Ground state of a quantum tree with five Dirichlet ends

The wires are DG, GI, AO, EO of length 1; AB, CD, DE, EF, FH, FO of length 2; AC, CO, GO of length 3. On each, the Hamiltonian is −d²/dx². At an end marked O, ψ = 0. At the vertices A to I, ψ is continuous and its outgoing slopes add up to zero. Bound the lowest level λ₁.

Bounds are rounded outwards (lower ones down, upper ones up), and the tabulated energies are rounded up. Gaps come from the printed bounds.

The total length is 25, and cutting AB, FH or GI would isolate a part from O, so rearrangement onto an interval with one free end gives λ₁ ≥ π²/2500 ≥ 0.00394.

The torsion function w solves −w″ = 1. Its vertex values, named after the vertices, obey Σ(own − neighbour's)/ℓ = Σℓ/2, summed over a vertex's wires, of lengths ℓ:

11A − 3B − 2C = 18
−A + B = 2
−2A + 7C − 3D = 24
−C + 4D − E − 2G = 5
−D + 4E − F = 5
−E + 3F − H = 6
−6D + 14G − 6I = 15
−F + H = 2
−2G + 2I = 1

So (A, B, C, D, E, F, G, H, I) = (3351, 4627, 5748, 6074, 3376, 4240, 5991, 5516, 6310)/638.

wire | ℓ | w, with x from the first end | maximum | ∫w | ∫w²
AB | 2 | 3351/638 + 2x − x²/2 | 7.252 at B | 13.17 | 87.5
AC | 3 | 3351/638 + 878x/319 − x²/2 | 9.040 at x = 878/319 | 23.64 | 190.2
CD | 2 | 2874/319 + 801x/638 − x²/2 | 9.798 at x = 801/638 | 19.20 | 184.3
DE | 2 | 3037/319 − 711x/638 − x²/2 | 9.520 at D | 15.48 | 122.8
DG | 1 | 3037/319 + 118x/319 − x²/2 | 9.589 at x = 118/319 | 9.54 | 91.0
EF | 2 | 1688/319 + 535x/319 − x²/2 | 6.698 at x = 535/319 | 12.60 | 79.8
FH | 2 | 2120/319 + 2x − x²/2 | 8.646 at H | 15.96 | 128.0
GI | 1 | 5991/638 + x − x²/2 | 9.890 at I | 9.72 | 94.6
AO | 1 | 3351/638 − 1516x/319 − x²/2 | 5.252 at A | 2.71 | 9.6
CO | 3 | 2874/319 − 959x/638 − x²/2 | 9.009 at C | 15.76 | 103.5
EO | 1 | 1688/319 − 3057x/638 − x²/2 | 5.292 at E | 2.73 | 9.8
FO | 2 | 2120/319 − 741x/319 − x²/2 | 6.646 at F | 7.31 | 34.1
GO | 3 | 5991/638 − 520x/319 − x²/2 | 9.390 at G | 16.34 | 111.3

For a positive function, the least value of −w″/w is a lower bound (Barta), so λ₁ ≥ 1/max w ≥ 0.1011. As a trial state, w gives λ₁ ≤ ∫w/∫w² ≈ 164.2/1247, at most 0.1317.

Grounding one more vertex (ψ = 0 there) gives a lowest level of at most λ₂. The new torsion function peaks at 9.260 for A, 9.637 for B, 250/31 for C, 51/7 for D, 7.966 for E, 285/31 for F, 7.821 for G, 9.556 for H and 8.140 for I. With D grounded it has A = 54/13, B = 80/13, C = 60/13, E = 18/7, F = 37/7, G = 9/4, H = 51/7, I = 11/4 and peaks at H, so Barta gives λ₂ ≥ 0.137.

With more digits, the energy of w is 164.16/1246.5 ≈ 0.1317, and its variance is 25/1246.5 − 0.1317² ≈ 0.00271. Temple's bound is 0.1317 − 0.00271/(0.137 − 0.1317), which leaves nothing. Each further step solves −v″ = w and replaces w by v. The table gives its energy and variance, and Temple's bound both with λ₂ ≥ 0.137 and with λ₂ ≥ 0.196, which an exact count of levels proves.

step | upper | variance | lower, with 0.137 | with 0.196 | smaller gap/upper | time so far
1 | 0.1317 | 0.00271 | no bound | 0.0895 | 32% | <1 ms
2 | 0.12961 | 5.71×10⁻⁵ | 0.12188 | 0.12874 | 0.67% | 2 ms
3 | 0.12930 | 1.37×10⁻⁵ | 0.12752 | 0.12909 | 0.16% | 4 ms
4 | 0.1292063 | 4.43×10⁻⁶ | 0.128637 | 0.129139 | 0.052% | 6 ms